Glauber dynamics of the Ising antiferromagnet in a field on the sawtooth chain

Every site of the sawtooth chain (each base site has 2 base bonds and 2 slanted bonds; each tip site has 2 slanted bonds) has a spin + or −. A configuration's weight has a factor 1/2 per bond with equal spins and 5 per +. At rate 1 each site is redrawn given the rest. Bound the generator's least nonzero decay rate Δ, for all large periodic systems whose length is a multiple of 6 cells.

All bounds and ranges are rounded outwards (lower limits down, upper ones up). The percentage width comes from the printed bounds.

Dobrushin's bound. A one-site difference between two coupled copies heals at rate 1. It spreads to a neighbour no faster than its influence, the total variation by which it changes that neighbour's law. So Δ ≥ 1 − Σ influence. Throughout, outside neighbours are treated as independent, even if shared or adjacent, which only adds cases. A site's law, as one neighbour (the partner) changes, with one row for each value of its odds:
other neighbours | odds +:− without the partner | P(+) if the partner is +, − | influence
base site, base bond:
base +, slanted ++ | 5:8 | 5/21, 5/9 | 20/63
base +, slanted +− | 5:2 | 5/9, 5/6 | 5/18
base +, slanted −− | 10:1 | 5/6, 20/21 | 5/42
base −, slanted −− | 40:1 | 20/21, 80/81 | 20/567
base site, slanted bond:
base ++, slanted + | 5:8 | 5/21, 5/9 | 20/63
base ++, slanted − | 5:2 | 5/9, 5/6 | 5/18
base +−, slanted − | 10:1 | 5/6, 20/21 | 5/42
base −−, slanted − | 40:1 | 20/21, 80/81 | 20/567
tip site, slanted bond:
slanted + | 5:2 | 5/9, 5/6 | 5/18
slanted − | 10:1 | 5/6, 20/21 | 5/42
Here weighting base and tip sites 39:25 multiplies each term by the neighbour's weight over the site's, and 1 − max(2·20/63 + (50/39)·5/18, (78/25)·20/63) gives Δ ≥ 22/2457.

Pairs. Minus the generator is a sum H of projectors hₓ = 1 − (conditional average over site x), which commute unless adjacent, so H² ≥ H + Σ{h,h′} over bonds. Also {h,h′} ≥ −c(th + h′/t) for any t > 0, with c the two sites' maximal correlation given the rest. The largest distinct values:
bond | their odds without each other | joint weights | c²
base | 5:8, 5:8 | [[25,80], [80,64]] | 4800²/(105·144·105·144) = 400/3969
base | 5:8, 5:2 | [[25,20], [80,16]] | 1200²/(45·96·105·36) = 50/567
base | 5:8, 10:1 | [[25,5], [80,4]] | 300²/(30·84·105·9) = 50/1323
base | 5:2, 5:2 | [[25,20], [20,4]] | 300²/(45·24·45·24) = 25/324
slanted | 5:8, 5:2 | [[25,20], [80,16]] | 1200²/(45·96·105·36) = 50/567
slanted | 5:8, 10:1 | [[25,5], [80,4]] | 300²/(30·84·105·9) = 50/1323
slanted | 5:2, 5:2 | [[25,20], [20,4]] | 300²/(45·24·45·24) = 25/324
slanted | 5:2, 10:1 | [[25,5], [20,1]] | 75²/(30·21·45·6) = 25/756
So c ≤ 20/63 on base bonds and 0.297 on slanted bonds. Then weighting base and tip sites 5:3 multiplies each term by the neighbour's weight over the site's, and 1 − max(2·20/63 + (6/5)·0.297, (10/3)·0.297) gives Δ ≥ 0.00867.

The coefficient of h may depend on the other sites, which h leaves alone. An exact check shows {h,h′} + ah + a′h′ ≥ 0 with these a, listed by the site's odds without its partner, for partner +, −:
base site, base bond: 5:8 → 0.275, 0.341; 10:1 → 0.11, 0.289; 40:1 → 0.038, 0.046; 5:2 → 0.253, 0.364
base site, slanted bond: 5:8 → 0.145, 0.211; 5:2 → 0.123, 0.31; 10:1 → 0.055, 0.256; 40:1 → 0.004, 0.374
tip site, slanted bond: 5:2 → 0.419, 0.632; 10:1 → 0.206, 0.419
Over its bonds, a site's a add up, for example, to 2·0.275 + 2·0.145 = 0.84 amid base ++, slanted ++ (base); 2·0.253 + 0.211 + 0.123 = 0.84 amid base ++, slanted +− (base); 2·0.11 + 2·0.31 = 0.84 amid base ++, slanted −− (base); 0.341 + 0.253 + 2·0.123 = 0.84 amid base +−, slanted ++ (base); 0.11 + 0.364 + 0.31 + 0.055 = 0.839 amid base +−, slanted +− (base); 2·0.419 = 0.838 amid slanted ++ (tip); 0.632 + 0.206 = 0.838 amid slanted +− (tip). The largest possible sum is 0.84, so Δ ≥ 0.16.

Clusters. A semidefinite program shares the products in H² among the bonds and the connected sets of k sites, so that each set's Σb{h,h′} + Σah is ≥ 0 for every boundary. Then Δ ≥ 1 − Σa, summed over the sets that contain a site.
k | shapes | boundary cases | Δ ≥ (each a constant) | Δ ≥ (each a depends on the neighbours) | unknowns in the latter | seconds
2 | 2 | 18 | 0.00910 | 0.163 | 20 | 0.02
3 | 4 | 87 | 0.384 | 0.444 | 98 | 0.2
4 | 5 | 225 | 0.412 | 0.449 | 194 | 2
5 | 9 | 723 | 0.434 | 0.454 | 416 | 40
Without the positive products of non-neighbours, k = 5 gives 0.445.

Upper bound. Δ ≤ ⟨H²⟩/⟨H⟩ for any test function. Take Σεₓuₓ, with u = 1, −1 on +, − and ε having phases in multiples of π/3 whose differences have mean cosine −1 on base bonds and 0 on slanted bonds (averaging over the pattern's symmetric images gives every such bond that mean), of size 4:1 on base and tip sites. With dₓ = hₓuₓ, the ratio is 1 + 2Σ_bonds Re(ε*ε′)⟨dd′⟩/Σ_sites |ε|²⟨d²⟩. Each average lies between its extremes over all boundary conditions of a surrounding patch:
patch | ⟨d²⟩ base | ⟨d²⟩ tip | ⟨dd′⟩ base | ⟨dd′⟩ slanted | Δ ≤
7 sites (0.01 s) | 0.686 to 0.786 | 0.608 to 0.687 | 0.177 to 0.221 | 0.146 to 0.18 | 0.573
10 sites (0.02 s) | 0.71 to 0.75 | 0.631 to 0.677 | 0.182 to 0.205 | 0.152 to 0.173 | 0.541
14 sites (0.04 s) | 0.73 to 0.741 | 0.65 to 0.662 | 0.189 to 0.195 | 0.162 to 0.168 | 0.517
20 sites (0.6 s) | 0.733 to 0.736 | 0.654 to 0.656 | 0.1919 to 0.1926 | 0.1642 to 0.1648 | 0.507
Per cell, the last is 1 + (−32·0.1919)/(16·0.736 + 0.656). So 0.454 ≤ Δ ≤ 0.507, a width of 10% of the upper bound.